Rydberg blockade on a decagonal prism, at detuning Δ = 2

Among 20 atoms, the blockaded pairs are the path 1–2–…–10, the path 11–12–…–20, 1–10, 1–11, 2–12, 3–13, 4–14, 5–15, 6–16, 7–17, 8–18, 9–19, 10–20, 11–20. No such pair may be doubly excited. In units of half the Rabi frequency, H = −Σ σˣᵢ − Δk on the allowed configurations, where k counts excited atoms and Δ = 2. Bound the lowest energy E₀.

Bounds, including those on Hψ/ψ, ⟨k⟩ and the cliques' levels, are rounded outwards (lower ones down, upper ones up) unless marked ≈. Widths come from the printed bounds.

Keeping the blockade only inside the cliques {1,10}, {2,12}, {3,4}, {5,15}, {6,7}, {8,18}, {9,19}, {11,20}, {13,14}, {16,17} enlarges the space, which can only lower the energy. Each clique is then a superatom whose drive grows as √size, with lowest level −(2 + √(4 + 4×2))/2 > −2.733, so E₀ ≥ −10×2.733 = −27.33.

Off-diagonal elements are ≤ 0, so E₀ ≥ min Hψ/ψ for any ψ > 0 (Barta). The N(k) configurations with k excitations leave at most F(k) atoms free to be excited. Take ψ = 1.36ᵏ. Then Hψ/ψ (last column) is lowest for an excited set that leaves the most free:
k | N | such a set | its free atoms | F | −k/1.36 − 2k − 1.36F ≥
0 | 1 | {} | {1…20} | 20 | −27.2
1 | 20 | {1} | {3…9,12…20} | 16 | −24.5
2 | 160 | {1,12} | {3…9,14…20} | 14 | −24.52
3 | 660 | {1,3,12} | {5…9,14…20} | 12 | −24.53
4 | 1520 | {1,3,12,14} | {5…9,16…20} | 10 | −24.55
5 | 2004 | {1,3,5,12,14} | {7,8,9,16…20} | 8 | −24.56
6 | 1520 | {1,3,5,12,14,16} | {7,8,9,18,19,20} | 6 | −24.58
7 | 660 | {1,3,5,7,12,14,16} | {9,18,19,20} | 4 | −24.59
8 | 160 | {1,3,5,7,9,12,14,16} | {18,20} | 2 | −24.61
9 | 20 | {1,3,5,7,9,12,14,16,18} | {20} | 1 | −25.98
10 | 2 | {1,3,5,7,9,12,14,16,18,20} | {} | 0 | −27.36
So this ψ gives E₀ ≥ −27.36. From above, ψ = 3.6ᵏ weights the rows by N×12.96ᵏ, mostly k = 6 (1.1%), k = 7 (6.2%), k = 8 (19.6%), k = 9 (31.8%) and k = 10 (41.2%). The unrounded weights give ⟨k⟩ ≥ 9.052, so E₀ ≤ −(2 + 2/3.6)⟨k⟩ ≤ −23.13.

Now let ψ be any function of k. Barta gives E₀ ≥ −24.93 if every ratio r(k) = ψ(k+1)/ψ(k) has F(k)r(k) ≤ 24.93 − 2k − k/r(k−1). Rounding each down:
  r(0) = 24.93/20 → 1.246
  r(1) = (24.93 − 2 − 1/1.246)/16 → 1.382
  r(2) = (24.93 − 4 − 2/1.382)/14 → 1.391
  r(3) = (24.93 − 6 − 3/1.391)/12 → 1.397
  r(4) = (24.93 − 8 − 4/1.397)/10 → 1.406
  r(5) = (24.93 − 10 − 5/1.406)/8 → 1.421
  r(6) = (24.93 − 12 − 6/1.421)/6 → 1.451
  r(7) = (24.93 − 14 − 7/1.451)/4 → 1.526
  r(8) = (24.93 − 16 − 8/1.526)/2 → 1.843
  r(9) = (24.93 − 18 − 9/1.843)/1 → 2.046
and finally 24.93 − 20 − 10/2.046 ≈ 0.042 ≥ 0. This is a tridiagonal eigenproblem with squared off-diagonals (k+1)F(k) = 20, 32, 42, 48, 50, 48, 42, 32, 18, 10. Rayleigh's upper bound replaces F(k) by its mean (k+1)N(k+1)/N(k), giving 20, 2²×160/20 ≈ 32.0, 3²×660/160 ≈ 37.1, 4²×1520/660 ≈ 36.8, 5²×2004/1520 ≈ 33.0, 6²×1520/2004 ≈ 27.3, 7²×660/1520 ≈ 21.3, 8²×160/660 ≈ 15.5, 9²×20/160 ≈ 10.1, 10²×2/20 ≈ 10.0.

Barta's and Rayleigh's bounds, each optimized separately, with parameters counted after symmetry and widths relative to the 4.1485 that driving provably gains below −20:
  ψ(k), from the two tridiagonal eigenvalues (10 parameters, 0.2 s): [−24.9248, −23.1973], 42%
  × a factor per free atom (11 parameters): [−24.2649, −23.9358], 7.9%
  × second-neighbour pair factors (13 parameters): [−24.2089, −23.9766], 5.6%
  eigenvector (all 6727 configurations): [−24.1486, −24.1485]

With 13 parameters, the ψ found by minimizing ⟨H⟩ has min Hψ/ψ ≈ −44.66, while Barta's best ψ has ⟨H⟩ ≈ −23.30.

Elsewhere ψ(k) gives [−4.24, −4.16] at Δ = −4, [−12.74, −10.81] at Δ = 0 and [−200.50, −200.49] at Δ = 20. For large Δ the ends approach −10Δ − 10/Δ and −10Δ − 10.0/Δ.